A lower bound worked in full for difluoramine (NHF₂), (4e, 4o)

The model geometry is Cs, with these bond lengths in Å: each N–F 1.37; N–H 1.03. Angles: F1–N–F2 104°, H–N–F1 101°. H is the Coulomb Hamiltonian of 4 electrons in the 4 natural orbitals of a ¹A′ CASSCF/STO-3G solution, with 11 inner orbitals (7 a′, 4 a″) kept full.

Orbitals (Cs labels; main atomic weights):
1 (a′): σ(N–F); F 2p 52%, N 2p 44%
2 (a″): σ(N–F); F 2p 62%, N 2p 38%
3 (a′): σ*(N–F); F 2p 43%, N 2p 36%
4 (a″): σ*(N–F); N 2p 58%, F 2p 37%

With E_pq = Σ_σ a†_pσ a_qσ, and leaving out the constant energy of the nuclei and inner orbitals, H = Σ h_pq E_pq + ½ Σ (pq|rs)(E_pq E_rs − δ_qr E_ps). The integrals below, rounded to whole millihartrees (mEh), define this finite model, whose lower bounds say nothing about the continuum. Those not related to them by permutation symmetry are zero.
h₁₁ = −2149, h₂₂ = −2108, h₃₃ = −1552, h₄₄ = −1482, h₁₃ = −143, h₂₄ = 92
(11|11) = 568, (22|22) = 553, (33|33) = 645, (44|44) = 612, (11|22) = 538, (11|33) = 593, (11|44) = 544, (22|33) = 563, (22|44) = 559, (33|44) = 574
(12|12) = 145, (13|13) = 144, (14|14) = 74, (23|23) = 106, (24|24) = 147, (34|34) = 122
(11|13) = 48, (11|24) = −9, (12|14) = 79, (12|23) = −99, (12|34) = −127, (13|22) = −1, (13|24) = −117, (13|33) = 49, (13|44) = 41, (14|23) = −86, (14|34) = −72, (22|24) = −3, (23|34) = 90, (24|44) = −65

Enclose its lowest singlet energy E by a trial state and a certificate short enough to check.

Energy bounds are rounded outwards (lower ones down, upper ones up), and floors on eigenvalues and the certificate's constant are rounded down. Gaps come from the printed energies.

The determinant Φ with occupations |2200⟩ has E₀ = 2h₁₁ + 2h₂₂ + (11|11) + (22|22) + 4(11|22) − 2(12|12) = −5531. These orthogonal functions have its spin:
E₄₂²Φ/2, with coupling to Φ (24|24) = 147, lies −2h₂₂ + 2h₄₄ − (22|22) + (44|44) − 4(11|22) + 4(11|44) + 2(12|12) − 2(14|14) = 1477 above it
E₃₁²Φ/2, with coupling to Φ (13|13) = 144, lies −2h₁₁ + 2h₃₃ − (11|11) + (33|33) − 4(11|22) + 4(22|33) + 2(12|12) − 2(23|23) = 1449 above it
E₃₁E₄₂Φ, with squared norm 4 and coupling to Φ 4(13|24) − 2(14|23) = −296
E₃₂²Φ/2, with coupling to Φ (23|23) = 106
E₄₁²Φ/2, with coupling to Φ (14|14) = 74
On Φ and these, H − E₀ has the lower triangle [0; 147, 1477; 144, 0, 1449; −296, −214, −214, 6714; 106, 122, 145, 426, 1426; 74, 145, 122, 426, 0, 1458]. The coefficients 1, −0.08, −0.08, 0.05, −0.07, −0.05 give E ≤ −5531 − 48.8178/1.0302 ≤ −5578.38. Full CI, which is numerically exact, gives E ≤ −5601.879, so the correlation energy E₀ − E is 70.879 mEh.

On 4 electrons, H is a sum over pairs of K = (h + h′)/3 + v, where h and h′ act on the pair's two electrons and v is their repulsion. A singlet has on average 3 singlet and 3 triplet pairs. Each costs at least K's lowest eigenvalue for its spin (the D condition). The normalized pair 11 has 2×(−2149)/3 + 568 = −864.7, and 12 has (−2149 − 2108)/3 + 538 ± 145. Here are K's blocks, as rounded lower triangles, each with a floor on its eigenvalues that was proved by exact elimination.
Singlet 11, 13, 22, 24, 33, 44: [−864.7; 0.5, −496.7; 145.0, −140.0, −852.3; 111.7, −213.0, 39.1, −490.7; 144.0, 1.9, 106.0, 127.3, −389.7; 74.0, −101.8, 147.0, −48.6, 122.0, −376.0] ≥ −1039.7
Singlet 12, 14, 23, 34: [−736.0; 100.7, −592.3; −147.7, −244.0, −551.0; −203.0, −78.7, 120.7, −315.3] ≥ −853.3
Triplet 12, 14, 23, 34: [−1026.0; −57.3, −740.3; −50.3, −10.0, −763.0; −31.0, 65.3, 59.3, −559.3] ≥ −1046.5
Triplet 13, 24: [−784.7; −41.0, −784.7] ≥ −825.7
So E ≥ −3×1039.7 − 3×1046.5 = −6258.6, a gap of 927% of the correlation energy.

Holes give the Q condition. The full shell has the Fock elements F₁₁ = −2149 + 568 + 2×538 − 145 + 2×593 − 144 + 2×544 − 74 = 1406, F₂₂ = −2108 + 553 + 2×538 − 145 + 2×563 − 106 + 2×559 − 147 = 1367, F₃₃ = −1552 + 645 + 2×593 − 144 + 2×563 − 106 + 2×574 − 122 = 2181, F₄₄ = −1482 + 612 + 2×544 − 74 + 2×559 − 147 + 2×574 − 122 = 2141, F₁₃ = 205 and F₂₄ = −163, and the energy tr(h + F) = −196. Its 4 holes have −F for h and the same repulsion, and form 3 singlet and 3 triplet pairs.
Singlet 11, 13, 22, 24, 33, 44: [−369.3; −28.8, −458.7; 145.0, −140.0, −358.3; 111.7, −213.0, 72.6, −463.3; 144.0, −27.3, 106.0, 127.3, −809.0; 74.0, −101.8, 147.0, −15.1, 122.0, −815.3] ≥ −976.8
Singlet 12, 14, 23, 34: [−241.3; 124.3, −564.3; −168.3, −244.0, −513.7; −203.0, −99.3, 144.3, −744.7] ≥ −841.3
Triplet 12, 14, 23, 34: [−531.3; −33.7, −712.3; −29.7, −10.0, −725.7; −31.0, 44.7, 35.7, −988.7] ≥ −1001.7
Triplet 13, 24: [−746.7; −41.0, −757.3] ≥ −793.4
So E ≥ −196 − 3×976.8 − 3×1001.7 = −6131.5, a gap of 747%.

Subtracting squares first does better. Let γ_pq = ⟨E_pq⟩ and Γ_pq,rs = Σ_στ ⟨a†_pσ a†_qτ a_sτ a_rσ⟩ = Γ_qp,sr = Γ_rs,pq in a real state, so that ⟨H⟩ = Σ h_pq γ_pq + ½ Σ (pr|qs) Γ_pq,rs. ‖B‖² is ⟨B†B⟩ summed over any spin components, P†_pq = a†_p↑a†_q↓ + a†_q↑a†_p↓ (one term if p = q), and σ_pq = a†_p σ a_q with Pauli's matrices.
s₁ = ‖P†₁₂ − 0.84P†₂₃ + 0.7P†₁₄ − 0.15P†₃₄‖² = 4.4362 − 1.49γ₁₁ − 1.7056γ₂₂ − 0.7281γ₃₃ − 0.5125γ₄₄ + 1.89γ₁₃ − 1.652γ₂₄ + Γ₁₂,₁₂ + Γ₁₂,₂₁ + 0.49Γ₁₄,₁₄ + 0.49Γ₁₄,₄₁ + 0.7056Γ₂₃,₂₃ + 0.7056Γ₂₃,₃₂ + 0.0225Γ₃₄,₃₄ + 0.0225Γ₃₄,₄₃ + 1.4Γ₁₂,₁₄ − 1.68Γ₁₂,₂₃ − 1.68Γ₁₂,₃₂ − 0.3Γ₁₂,₃₄ + 1.4Γ₁₂,₄₁ − 0.3Γ₁₂,₄₃ − 1.176Γ₁₄,₂₃ − 1.176Γ₁₄,₃₂ − 0.21Γ₁₄,₃₄ − 0.21Γ₁₄,₄₃ + 0.252Γ₂₃,₃₄ + 0.252Γ₂₃,₄₃
s₂ = ‖P†₂₂ + 0.86P†₁₁ + 0.18P†₃₃ + 0.16P†₄₄‖² = 1.7976 − 0.7396γ₁₁ − γ₂₂ − 0.0324γ₃₃ − 0.0256γ₄₄ + 0.3698Γ₁₁,₁₁ + 0.5Γ₂₂,₂₂ + 0.0162Γ₃₃,₃₃ + 0.0128Γ₄₄,₄₄ + 0.86Γ₁₁,₂₂ + 0.1548Γ₁₁,₃₃ + 0.1376Γ₁₁,₄₄ + 0.18Γ₂₂,₃₃ + 0.16Γ₂₂,₄₄ + 0.0288Γ₃₃,₄₄
s₃ = ‖P†₁₃ − 0.94P†₂₂ − 0.85P†₂₄ − 0.11P†₄₄‖² = 4.3407 − γ₁₁ − 1.6061γ₂₂ − γ₃₃ − 0.7346γ₄₄ − 1.785γ₂₄ + Γ₁₃,₁₃ + Γ₁₃,₃₁ + 0.4418Γ₂₂,₂₂ + 0.7225Γ₂₄,₂₄ + 0.7225Γ₂₄,₄₂ + 0.00605Γ₄₄,₄₄ − 1.88Γ₁₃,₂₂ − 1.7Γ₁₃,₂₄ − 1.7Γ₁₃,₄₂ − 0.22Γ₁₃,₄₄ + 1.598Γ₂₂,₂₄ + 0.1034Γ₂₂,₄₄ + 0.187Γ₂₄,₄₄
s₄ = ‖P†₁₂ + 0.68P†₂₃ − 0.64P†₁₄ − 0.13P†₃₄‖² = 3.7778 − 1.4096γ₁₁ − 1.4624γ₂₂ − 0.4793γ₃₃ − 0.4265γ₄₄ − 1.5264γ₁₃ + 1.4568γ₂₄ + Γ₁₂,₁₂ + Γ₁₂,₂₁ + 0.4096Γ₁₄,₁₄ + 0.4096Γ₁₄,₄₁ + 0.4624Γ₂₃,₂₃ + 0.4624Γ₂₃,₃₂ + 0.0169Γ₃₄,₃₄ + 0.0169Γ₃₄,₄₃ − 1.28Γ₁₂,₁₄ + 1.36Γ₁₂,₂₃ + 1.36Γ₁₂,₃₂ − 0.26Γ₁₂,₃₄ − 1.28Γ₁₂,₄₁ − 0.26Γ₁₂,₄₃ − 0.8704Γ₁₄,₂₃ − 0.8704Γ₁₄,₃₂ + 0.1664Γ₁₄,₃₄ + 0.1664Γ₁₄,₄₃ − 0.1768Γ₂₃,₃₄ − 0.1768Γ₂₃,₄₃
s₅ = ‖P†₁₁ + 0.85P†₂₄ − 0.53P†₁₃ + 0.14P†₃₃‖² = 3.0264 − 1.2809γ₁₁ − 0.7225γ₂₂ − 0.3005γ₃₃ − 0.7225γ₄₄ + 1.2084γ₁₃ + 0.5Γ₁₁,₁₁ + 0.2809Γ₁₃,₁₃ + 0.2809Γ₁₃,₃₁ + 0.7225Γ₂₄,₂₄ + 0.7225Γ₂₄,₄₂ + 0.0098Γ₃₃,₃₃ − 1.06Γ₁₁,₁₃ + 1.7Γ₁₁,₂₄ + 0.14Γ₁₁,₃₃ − 0.901Γ₁₃,₂₄ − 0.1484Γ₁₃,₃₃ − 0.901Γ₁₃,₄₂ + 0.238Γ₂₄,₃₃
s₆ = ‖E₁₃ − 0.82E₂₄ + 0.21E₃₁ − 0.2E₄₂‖² = 0.0441γ₁₁ + 0.04γ₂₂ + γ₃₃ + 0.6724γ₄₄ + 1.0441Γ₁₃,₃₁ + 0.7124Γ₂₄,₄₂ + 0.42Γ₁₁,₃₃ − 0.7444Γ₁₂,₃₄ − 1.724Γ₁₄,₃₂ + 0.328Γ₂₂,₄₄
s₇ = ‖σ₂₄ − 0.81σ₁₃ + 0.16σ₃₁ − 0.16σ₄₂‖² = 0.0768γ₁₁ + 0.0768γ₂₂ + 1.9683γ₃₃ + 3γ₄₄ − 1.3634Γ₁₃,₁₃ − 0.6817Γ₁₃,₃₁ − 2.0512Γ₂₄,₂₄ − 1.0256Γ₂₄,₄₂ + 0.7776Γ₁₁,₃₃ − 0.5792Γ₁₂,₃₄ − 1.1584Γ₁₂,₄₃ + 3.3424Γ₁₄,₂₃ + 1.6712Γ₁₄,₃₂ + 0.96Γ₂₂,₄₄
s₈ = ‖σ₂₃ − 0.97σ₁₄ − 0.16σ₃₂ + 0.14σ₄₁‖² = 0.0588γ₁₁ + 0.0768γ₂₂ + 3γ₃₃ + 2.8227γ₄₄ − 1.921Γ₁₄,₁₄ − 0.9605Γ₁₄,₄₁ − 2.0512Γ₂₃,₂₃ − 1.0256Γ₂₃,₃₂ + 0.8148Γ₁₁,₄₄ − 1.1808Γ₁₂,₃₄ − 0.5904Γ₁₂,₄₃ + 3.9696Γ₁₃,₂₄ + 1.9848Γ₁₃,₄₂ + 0.96Γ₂₂,₃₃
s₉ = ‖σ₁₁ + 0.73σ₂₂‖² = 3γ₁₁ + 1.5987γ₂₂ − 3Γ₁₁,₁₁ − 1.46Γ₁₂,₁₂ − 2.92Γ₁₂,₂₁ − 1.5987Γ₂₂,₂₂
s₁₀ = ‖E₁₄ − 0.98E₂₃ − 0.3E₄₃ − 0.11E₃₂‖² = 0.0121γ₂₂ + 1.0504γ₃₃ + γ₄₄ + Γ₁₄,₄₁ + 0.9725Γ₂₃,₃₂ + 0.09Γ₃₄,₄₃ − 0.22Γ₁₂,₄₃ − 1.96Γ₁₃,₄₂ − 0.6Γ₁₃,₄₄ + 0.2156Γ₂₂,₃₃ + 0.588Γ₂₃,₃₄ + 0.066Γ₂₄,₃₃

In ⟨H⟩ − 137s₁ − 163.7s₂ − 96s₃ − 36s₄ − 81s₅ − 108s₆ − 47.1s₇ − 37.6s₈ − 11.2s₉ − 59s₁₀, these coefficients change:
constant: −4.4362×137 − 1.7976×163.7 − 4.3407×96 − 3.7778×36 − 3.0264×81 ≥ −1699.88
γ₁₁: −2149 + 1.49×137 + 0.7396×163.7 + 96 + 1.4096×36 + 1.2809×81 − 0.0441×108 − 0.0768×47.1 − 0.0588×37.6 − 3×11.2 ≈ −1617.49
γ₂₂: −2108 + 1.7056×137 + 163.7 + 1.6061×96 + 1.4624×36 + 0.7225×81 − 0.04×108 − 0.0768×47.1 − 0.0768×37.6 − 1.5987×11.2 − 0.0121×59 ≈ −1474.72
γ₃₃: −1552 + 0.7281×137 + 0.0324×163.7 + 96 + 0.4793×36 + 0.3005×81 − 108 − 1.9683×47.1 − 3×37.6 − 1.0504×59 ≈ −1684.83
γ₄₄: −1482 + 0.5125×137 + 0.0256×163.7 + 0.7346×96 + 0.4265×36 + 0.7225×81 − 0.6724×108 − 3×47.1 − 2.8227×37.6 − 59 ≈ −1642.25
γ₁₃: −286 − 1.89×137 + 1.5264×36 − 1.2084×81 = −587.86
γ₂₄: 184 + 1.652×137 + 1.785×96 − 1.4568×36 ≈ 529.24
Γ₁₁,₁₁: 284 − 0.3698×163.7 − 0.5×81 + 3×11.2 ≈ 216.56
Γ₁₂,₁₂: 538 − 137 − 36 + 1.46×11.2 ≈ 381.35
Γ₁₂,₂₁: 145 − 137 − 36 + 2.92×11.2 ≈ 4.7
Γ₁₃,₁₃: 593 − 96 − 0.2809×81 + 1.3634×47.1 ≈ 538.46
Γ₁₃,₃₁: 144 − 96 − 0.2809×81 − 1.0441×108 + 0.6817×47.1 ≈ −55.41
Γ₁₄,₁₄: 544 − 0.49×137 − 0.4096×36 + 1.921×37.6 ≈ 534.35
Γ₁₄,₄₁: 74 − 0.49×137 − 0.4096×36 + 0.9605×37.6 − 59 ≈ −30.76
Γ₂₂,₂₂: 276.5 − 0.5×163.7 − 0.4418×96 + 1.5987×11.2 ≈ 170.14
Γ₂₃,₂₃: 563 − 0.7056×137 − 0.4624×36 + 2.0512×37.6 ≈ 526.81
Γ₂₃,₃₂: 106 − 0.7056×137 − 0.4624×36 + 1.0256×37.6 − 0.9725×59 ≈ −26.13
Γ₂₄,₂₄: 559 − 0.7225×96 − 0.7225×81 + 2.0512×47.1 ≈ 527.73
Γ₂₄,₄₂: 147 − 0.7225×96 − 0.7225×81 − 0.7124×108 + 1.0256×47.1 ≈ −9.52
Γ₃₃,₃₃: 322.5 − 0.0162×163.7 − 0.0098×81 ≈ 319.05
Γ₃₄,₃₄: 574 − 0.0225×137 − 0.0169×36 ≈ 570.31
Γ₃₄,₄₃: 122 − 0.0225×137 − 0.0169×36 − 0.09×59 ≈ 113
Γ₄₄,₄₄: 306 − 0.0128×163.7 − 0.00605×96 ≈ 303.32
Γ₁₁,₁₃: 96 + 1.06×81 = 181.86
Γ₁₁,₂₂: 145 − 0.86×163.7 ≈ 4.22
Γ₁₁,₂₄: 158 − 1.7×81 = 20.3
Γ₁₁,₃₃: 144 − 0.1548×163.7 − 0.14×81 − 0.42×108 − 0.7776×47.1 ≈ 25.33
Γ₁₁,₄₄: 74 − 0.1376×163.7 − 0.8148×37.6 ≈ 20.84
Γ₁₂,₁₄: −18 − 1.4×137 + 1.28×36 = −163.72
Γ₁₂,₂₃: −198 + 1.68×137 − 1.36×36 = −16.8
Γ₁₂,₃₂: −2 + 1.68×137 − 1.36×36 = 179.2
Γ₁₂,₃₄: −234 + 0.3×137 + 0.26×36 + 0.7444×108 + 0.5792×47.1 + 1.1808×37.6 ≈ −31.47
Γ₁₂,₄₁: 158 − 1.4×137 + 1.28×36 = 12.28
Γ₁₂,₄₃: −172 + 0.3×137 + 0.26×36 + 1.1584×47.1 + 0.5904×37.6 + 0.22×59 ≈ −31.8
Γ₁₃,₂₂: −198 + 1.88×96 = −17.52
Γ₁₃,₂₄: −254 + 1.7×96 + 0.901×81 − 3.9696×37.6 ≈ −167.08
Γ₁₃,₃₃: 98 + 0.1484×81 ≈ 110.02
Γ₁₃,₄₂: −172 + 1.7×96 + 0.901×81 − 1.9848×37.6 + 1.96×59 ≈ 105.19
Γ₁₃,₄₄: −144 + 0.22×96 + 0.6×59 = −87.48
Γ₁₄,₂₃: −254 + 1.176×137 + 0.8704×36 − 3.3424×47.1 ≈ −218.98
Γ₁₄,₃₂: −234 + 1.176×137 + 0.8704×36 + 1.724×108 − 1.6712×47.1 ≈ 65.92
Γ₁₄,₃₄: 82 + 0.21×137 − 0.1664×36 ≈ 104.78
Γ₁₄,₄₃: −144 + 0.21×137 − 0.1664×36 ≈ −121.22
Γ₂₂,₂₄: −6 − 1.598×96 ≈ −159.41
Γ₂₂,₃₃: 106 − 0.18×163.7 − 0.96×37.6 − 0.2156×59 ≈ 27.72
Γ₂₂,₄₄: 147 − 0.16×163.7 − 0.1034×96 − 0.328×108 − 0.96×47.1 ≈ 30.24
Γ₂₃,₃₄: 180 − 0.252×137 + 0.1768×36 − 0.588×59 ≈ 117.15
Γ₂₃,₄₃: −0.252×137 + 0.1768×36 ≈ −28.16
Γ₂₄,₃₃: 180 − 0.238×81 − 0.066×59 ≈ 156.83
Γ₂₄,₄₄: −130 − 0.187×96 ≈ −147.95
Γ₃₃,₄₄: 122 − 0.0288×163.7 ≈ 117.29
Sharing each, unrounded, among its equal moments gives new integrals, and a new K.
Singlet 11, 13, 22, 24, 33, 44: [−645.20; −9.97, −617.72; 4.22, −12.39, −642.86; 14.35, −30.94, 12.02, −520.78; 25.33, −60.76, 27.72, 110.89, −485.11; 20.84, −61.86, 30.24, 20.13, 117.29, −488.19] ≥ −649.60
Singlet 12, 14, 23, 34: [−644.68; 12.49, −582.99; −16.78, −76.53, −552.50; −31.63, −106.20, 132.70, −425.72] ≥ −649.55
Triplet 12, 14, 23, 34: [−654.09; 0.21, −521.47; −0.02, −142.45, −500.24; 0.17, 15.02, −15.55, −651.72] ≥ −654.14
Triplet 13, 24: [−506.90; −136.13, −501.75] ≥ −640.49
So E ≥ −1699.88 − 3×649.60 − 3×654.14 = −5611.10, a gap of 13%, and with the short trial state −5611.10 ≤ E ≤ −5578.38.

What each square buys, with the weights optimized afresh each time:
square | E ≥ with those up to it | E ≥ with all but it
s₁ | −5936 | −5911
s₂ | −5747.1 | −5876
s₃ | −5715.7 | −5700.4
s₄ | −5703.9 | −5660.0
s₅ | −5674.8 | −5659.0
s₆ | −5646.4 | −5658.5
s₇ | −5637.5 | −5638.5
s₈ | −5625.3 | −5634.5
s₉ | −5616.3 | −5623.2
s₁₀ | −5610.0 | −5616.3

A semidefinite program over all squares of aa, a†a† and a†a (DQG) certifies −5603.575 (a gap of 2.4%, in 0.04 s). Adding T1 and T2′, the sums of two squares of cubic operators whose three-electron terms cancel, gives −5601.886 (a gap of 0.0099%, in 0.1 s).